Frustrating spins 1 on a sawtooth chain of 3 triangles

All 7 sites have spin s = 1. H = Σ J Sᵢ·Sⱼ over 9 bonds:
J = 2 on 2–3, 3–4, 4–5, 5–6
J = 1 on 1–3, 5–7
J = x on 1–2, 3–5, 6–7
As x rises from 0, bound the first point x* at which the ground state's total spin changes.

Bounds are rounded outwards (lower ones down, upper ones up), and the intercepts and slopes of the states' lines are rounded up. Percentages come from the printed bounds.

Write H = A + xB. For x ≤ 0, Lieb–Mattis applies to the sublattices {1,2,4,6,7} and {3,5}, of spins 5×1 = 5 and 2×1 = 2, so S = 3. Let E be the lowest energy with S = 3, and F that of the other 7 sectors. Certified diagonalization (<0.1 s) gives, at x = 0:
S | multiplets | energy ≥ | slope ⟨B⟩ ≤
0 | 36 | −11.550 | 1.763
1 | 91 | −12.199 | 1.832
2 | 105 | −12.760 | 2.245
3 | 84 | −13.290 | 2.646
4 | 49 | −9.254 | 2.767
5 | 21 | −4.223 | 2.837
6 | 6 | 2.115 | 2.978
The one sector left out has energy ≥ 9.999.

Split B into solvable pieces:
  S₁·S₂ ≥ −1×(1 + 1) = −2; likewise S₆·S₇
  S₃·S₅ ≥ −1×(1 + 1) = −2
So B ≥ −2×2 − 2 = −6. By Weyl, F ≥ −12.76 − 6x while E's state at x = 0 gives E ≤ −13.289 + 2.646x, so x* ≥ 0.529/8.646 ≥ 0.0611.

E and F are concave, so they lie above their chords and below their states' lines ⟨A⟩ + x⟨B⟩. The spin holds while one of E's lines is under F's chords, and has changed once one of F's lines is under E's chords. A coarse scan first finds the spin changed at x = 1, so start there.
x = 1: E ≥ −10.874 with line −12.869 + 1.996x, and F ≥ −12.248 (S = 1) with line −10.453 − 1.794x.
  −13.289 + 2.646x minus F's chord is −0.529 at 0 and 1.605 at 1, so x* ≥ 1×0.529/2.134 ≥ 0.24.
  −10.453 − 1.794x minus E's chord is 2.837 at 0 and −1.373 at 1, so x* ≤ 1×2.837/4.21 ≤ 0.68.
x = 0.5: E ≥ −12.008 with line −13.236 + 2.458x, and F ≥ −11.817 (S = 2) with line −12.486 + 1.341x.
  [0, 0.5] is safe: at worst, at 0.5, −12.007 < −11.817.
  −13.236 + 2.458x minus F's chord is −0.19 at 0.5 and 1.47 at 1, so x* ≥ 0.5 + 0.5×0.19/1.66 ≥ 0.55.
  −10.453 − 1.794x minus E's chord is 0.658 at 0.5 and −1.373 at 1, so x* ≤ 0.5 + 0.5×0.658/2.031 ≤ 0.67.
x = 0.7: E ≥ −11.529 with line −13.158 + 2.329x, and F ≥ −11.759 (S = 1) with line −10.78 − 1.396x.
  −13.236 + 2.458x minus F's chord is −0.19 at 0.5 and 0.2436 at 0.7, so x* ≥ 0.5 + 0.2×0.19/0.4336 ≥ 0.587.
  −10.78 − 1.396x minus E's chord is 0.53 at 0.5 and −0.2282 at 0.7, so x* ≤ 0.5 + 0.2×0.53/0.7582 ≤ 0.640.
x = 0.6: E ≥ −11.766 with line −13.204 + 2.4x, and F ≥ −11.697 (S = 2) with line −12.333 + 1.062x.
  [0.5, 0.6] is safe: at worst, at 0.6, −11.764 < −11.697.
  −13.204 + 2.4x minus F's chord is −0.067 at 0.6 and 0.235 at 0.7, so x* ≥ 0.6 + 0.1×0.067/0.302 ≥ 0.622.
x = 0.65: E ≥ −11.646 with line −13.1836 + 2.3657x, and F ≥ −11.6925 (S = 1) with line −10.9062 − 1.2095x.
  −13.1836 + 2.3657x minus F's chord is −0.06718 at 0.6 and 0.046605 at 0.65, so x* ≥ 0.6 + 0.05×0.06718/0.113785 ≥ 0.6295.
  −10.9062 − 1.2095x minus E's chord is 0.1341 at 0.6 and −0.046375 at 0.65, so x* ≤ 0.6 + 0.05×0.1341/0.180475 ≤ 0.6372.
x = 0.635: E ≥ −11.6816 with line −13.1902 + 2.3761x, and F ≥ −11.675 (S = 1) with line −10.9589 − 1.1275x.
  [0.6, 0.635] is safe: at worst, at 0.635, −11.681 < −11.675.
  −13.1836 + 2.3657x minus F's chord is −0.0063805 at 0.635 and 0.046605 at 0.65, so x* ≥ 0.635 + 0.015×0.0063805/0.0529855 ≥ 0.6368.
  −10.9589 − 1.1275x minus E's chord is 0.0067375 at 0.635 and −0.045775 at 0.65, so x* ≤ 0.635 + 0.015×0.0067375/0.0525125 ≤ 0.6370.

So 0.6368 ≤ x* ≤ 0.6370. The width is 0.031% of the lower end, and Weyl's bound reached 9.6% of that end. To first order in x, S = 2 would cross at (−12.76 + 13.29)/(2.646 − 2.245) ≈ 1.32. Classical spins start to cant near 0.667. Further diagonalization finds a ground state with S = 1 at x = 0.639 and 1; S = 0 at x = 1.5, 2 and 3; S = 1 at x = 5 and 10.